The anatomy of a DQG certificate for LiAsH₂, (8e, 10o)

The model geometry is Cs, with these bond lengths in Å: Li–As 2.43; each As–H 1.54. Angles: H1–As–H2 91°, H1–As–Li 88°. H is the Coulomb Hamiltonian of 8 electrons in the 10 natural orbitals of a ¹A′ CASSCF/cc-pVDZ solution, with 15 inner orbitals (11 a′, 4 a″) kept full. This finite model is defined by its integrals in double precision, and its lower bounds say nothing about the continuum.

Orbitals (Cs labels; main atomic weights; outer means beyond the valence shells):
1 (a′): σ(Li–As, As–H); As 4s 67%, H 1s 22%
2 (a′): σ(Li–As); As 4p 75%, H 1s 14%
3 (a″): σ(As–H); H 1s 53%, As 4p 45%
4 (a′): on As; As 4p 69%, As 4s 16%
5 (a″): σ*(As–H); As 4p 53%, H 1s 45%
6 (a′): σ*(As–H); H 1s 38%, As 4p 33%, non-valence 12%
7 (a′): outer
8 (a″): outer As d
9 (a′): partly outer
10 (a′): outer As d

The determinant Φ with occupations |2222000000⟩ lies at −2242.7800 hartree. E is H's lowest singlet eigenvalue, in millihartree (mEh) from there, and −E will be called the correlation energy. Which spin and symmetry blocks of the D, Q and G conditions carry the lower bound, and which squares hold its slack?

Energy bounds are rounded outwards (lower ones down, upper ones up). The gaps and percentages that follow come from the printed numbers, except the channels' shares in Φ and Ψ, which are rounded to add up to 100%.

⟨H⟩ is linear in the one- and two-electron density matrices (the moments), so its minimum under conditions that every state obeys is a lower bound, here certified in interval arithmetic. The minimizing moments are called the optimum. With annihilators a, occupations n = a†a and their total N, ⟨B†B⟩ ≥ 0 for any linear combination B of monomials aa (D), a†a† (Q) or a†a (G). The moments are spin-invariant, and obey the sum rules ⟨X(N − 8)⟩ = ⟨XS_z⟩ = 0 for X = 1 or a†a. So the 8 electrons form 10 singlet and 18 triplet pairs, and the 12 holes 21 and 45. The singlet operators are P(p,q) = (a_p↑a_q↓ + a_q↑a_p↓)/√2, P(p,p) = a_p↑a_p↓ and C(p,q) = (a†_p↑a_q↑ + a†_p↓a_q↓)/√2, and the triplets are represented by R(p,q) = a_p↑a_q↑ and M(p,q) = a†_p↑a_q↓. Each condition thus splits into a singlet and a triplet channel, which are matrices with a row for each operator.

Full CI (7,028 ¹A′ functions) gives a state Ψ with the leading weights |2222000000⟩ 0.932, |2202200000⟩ 0.0055, |2211110000⟩ 0.0049, |2121011000⟩ 0.0036, |2112110000⟩ 0.0035, |2220002000⟩ 0.0027 and occupations 1.990, 1.960, 1.957, 1.954, 0.044, 0.038, 0.019, 0.016, 0.013, 0.011. Ψ proves E ≤ −89.1 and is numerically exact, so a lower bound's gap to that is its own slack. DQG gives E ≥ −117.5 in 1.5 s, a gap of 28.4 mEh, or 32% of the correlation energy.

The multipliers found write H − L = Σ w B†B, with L the bound and w ≥ 0 in mEh, up to the sum rules and the spin average. So in Φ the squares add up to −L = 117.5 mEh. These are the largest, with the leading terms of each normalized B (all such details are uncertified).
block | terms of B that annihilate Φ | its other terms | w | ⟨B†B⟩ in Φ | product
G singlet A′ | 0.45 C(3,5) + 0.35 C(4,7) − 0.29 C(4,10) + … | 0.15 C(3,3) − 0.10 C(4,4) + 0.10 C(5,3) + 0.07 C(7,4) + 0.06 C(6,2) + … | 721 | 0.028 | 20.2
G singlet A″ | 0.37 C(3,6) + 0.37 C(1,3) − 0.36 C(4,5) + … | −0.08 C(5,4) + 0.06 C(6,3) + 0.06 C(8,2) − 0.05 C(10,3) + 0.05 C(5,2) + … | 794 | 0.023 | 18.3
G singlet A′ | 0.43 C(3,8) − 0.41 C(4,7) − 0.41 C(2,9) + … | −0.08 C(6,2) − 0.08 C(7,4) + 0.07 C(8,3) − 0.06 C(6,4) + 0.06 C(4,4) + … | 620 | 0.027 | 16.7
Q singlet A′ | 0.71 P†(1,1) + 0.46 P†(3,3) + 0.35 P†(4,4) + … | 0.09 P†(5,5) + 0.07 P†(6,6) + 0.06 P†(8,8) + 0.06 P†(10,10) + 0.06 P†(7,7) + … | 353 | 0.028 | 9.88
That is 55% of the sum.

In Ψ they add up to the gap, and the bound would be exact if every B annihilated Ψ. These are the largest there.
block | terms of B that annihilate Φ | its other terms | w | ⟨B†B⟩ in Ψ | product
G singlet A″ | 0.37 C(3,6) + 0.37 C(1,3) − 0.36 C(4,5) + … | −0.08 C(5,4) + 0.06 C(6,3) + 0.06 C(8,2) − 0.05 C(10,3) + 0.05 C(5,2) + … | 794 | 0.0019 | 1.51
G singlet A′ | 0.45 C(3,5) + 0.35 C(4,7) − 0.29 C(4,10) + … | 0.15 C(3,3) − 0.10 C(4,4) + 0.10 C(5,3) + 0.07 C(7,4) + 0.06 C(6,2) + … | 721 | 0.0020 | 1.44
G singlet A′ | 0.43 C(3,8) − 0.41 C(4,7) − 0.41 C(2,9) + … | −0.08 C(6,2) − 0.08 C(7,4) + 0.07 C(8,3) − 0.06 C(6,4) + 0.06 C(4,4) + … | 620 | 0.0019 | 1.18
Q singlet A′ | 0.71 P†(1,1) + 0.46 P†(3,3) + 0.35 P†(4,4) + … | 0.09 P†(5,5) + 0.07 P†(6,6) + 0.06 P†(8,8) + 0.06 P†(10,10) + 0.06 P†(7,7) + … | 353 | 0.0028 | 0.988
That is 18% of the sum.

Each channel's share of those two sums, over all its squares before rounding, and the bound without it:
channel | rows | in Φ | in Ψ | E ≥ without it | factor on the gap
D singlet | 55 | 18% | 18% | −126.2 | ×1.31
D triplet | 45 | 1% | 12% | −121.2 | ×1.13
Q singlet | 55 | 14% | 9% | −122.4 | ×1.17
Q triplet | 45 | < 1% | < 1% | −117.5 | ×1.00
G singlet | 100 | 57% | 35% | −390 | ×10.6
G triplet | 100 | 10% | 26% | −128.0 | ×1.37

Without the G singlet, the optimum violates G, for example on orbitals 5, 6 [σ*(As–H)], 7 [outer] and 8 [outer As d]. Take B₁ = a†₅↑a₈↑ and B₂ = a†₆↑a₇↑.
rounded mean of | Ψ | optimum
B₁†B₁ = (1−n₅↑)n₈↑ = n₈↑ − n₅↑n₈↑ | 0.007 | 0.026
B₂†B₂ = (1−n₆↑)n₇↑ = n₇↑ − n₆↑n₇↑ | 0.008 | 0.009
B₁†B₂ = a†₈↑a₅↑a†₆↑a₇↑ = −a†₆↑a†₈↑a₇↑a₅↑ | −0.001 | −0.034
In the last column the cross term's size exceeds the Cauchy–Schwarz limit √(0.026×0.009) = 0.015. For B = B₁ + B₂, ⟨B†B⟩ = 0.026 + 0.009 − 2×0.034 = −0.033, against 0.013 in Ψ.

Without the G triplet, the optimum violates G, for example on orbitals 1 [σ(Li–As, As–H)] and 2 [σ(Li–As)]. Take B₁ = a†₂↑a₁↓ and B₂ = a†₁↑a₂↓.
rounded mean of | Ψ | optimum
B₁†B₁ = n₁↓(1−n₂↑) = n₁↓ − n₁↓n₂↑ | 0.019 | 0.016
B₂†B₂ = (1−n₁↑)n₂↓ = n₂↓ − n₁↑n₂↓ | 0.004 | 0.000
B₁†B₂ = a†₁↓a₂↑a†₁↑a₂↓ = −a†₁↑a†₁↓a₂↓a₂↑ | −0.003 | −0.009
In the last column B₂ has a mean square of about zero, which by Cauchy–Schwarz leaves no room for such a cross term. For B = B₁ + 2B₂, ⟨B†B⟩ = 0.016 + 4×0.000 − 4×0.009 = −0.020, against 0.023 in Ψ.

Without the D singlet, the optimum violates D, for example on orbitals 4 [on As] and 7 [outer]. Take B₁ = a₄↓a₄↑ and B₂ = a₇↓a₇↑.
rounded mean of | Ψ | optimum
B₁†B₁ = n₄↑n₄↓ | 0.965 | 0.964
B₂†B₂ = n₇↑n₇↓ | 0.004 | 0.001
B₁†B₂ = a†₄↑a†₄↓a₇↓a₇↑ | −0.053 | −0.081
In the last column the cross term's size exceeds the Cauchy–Schwarz limit √(0.964×0.001) = 0.031. For B = B₁ + 8B₂, ⟨B†B⟩ = 0.964 + 64×0.001 − 16×0.081 = −0.268, against 0.373 in Ψ.

Without the Q singlet, the optimum violates Q, for example on orbitals 3 [σ(As–H)], 4 [on As] and 5 [σ*(As–H)]. Take B₁ = a†₅↑a†₅↓, B₂ = a†₃↑a†₃↓ and B₃ = a†₄↑a†₄↓.
rounded mean of | Ψ | optimum
B₁†B₁ = (1−n₅↑)(1−n₅↓) = 1 − n₅↑ − n₅↓ + n₅↑n₅↓ | 0.967 | 0.960
B₂†B₂ = (1−n₃↑)(1−n₃↓) = 1 − n₃↑ − n₃↓ + n₃↑n₃↓ | 0.010 | 0.009
B₃†B₃ = (1−n₄↑)(1−n₄↓) = 1 − n₄↑ − n₄↓ + n₄↑n₄↓ | 0.011 | 0.009
B₁†B₂ = a₅↓a₅↑a†₃↑a†₃↓ = a†₃↑a†₃↓a₅↓a₅↑ | −0.074 | −0.094
B₁†B₃ = a₅↓a₅↑a†₄↑a†₄↓ = a†₄↑a†₄↓a₅↓a₅↑ | −0.051 | −0.063
B₂†B₃ = a₃↓a₃↑a†₄↑a†₄↓ = a†₄↑a†₄↓a₃↓a₃↑ | 0.006 | −0.002
For B = B₁ + 5B₂ + 4B₃, the last column gives ⟨B†B⟩ = 0.960 + 25×0.009 + 16×0.009 − 10×0.094 − 8×0.063 − 40×0.002 = −0.195, against 0.485 in Ψ.

Without the D triplet, the optimum violates D, for example on orbitals 5 [σ*(As–H)], 7 [outer], 8 [outer As d] and 9 [partly outer]. Take B₁ = a₉↑a₇↑ and B₂ = a₈↑a₅↑.
rounded mean of | Ψ | optimum
B₁†B₁ = n₇↑n₉↑ | 0.0003 | 0.0018
B₂†B₂ = n₅↑n₈↑ | 0.0007 | 0.0000
B₁†B₂ = a†₇↑a†₉↑a₈↑a₅↑ | −0.0004 | 0.0021
In the last column B₂ has a mean square of about zero, which by Cauchy–Schwarz leaves no room for such a cross term. For B = B₁ − B₂, ⟨B†B⟩ = 0.0018 + 0.0000 − 2×0.0021 = −0.0024, against 0.0018 in Ψ.

Dropping a single symmetry block of G gives these lower bounds, and factors on the gap.
symmetry | rows | singlet | triplet
A′ | 58 | −292 (×7.14) | −124.5 (×1.25)
A″ | 42 | −220.5 (×4.63) | −121.2 (×1.13)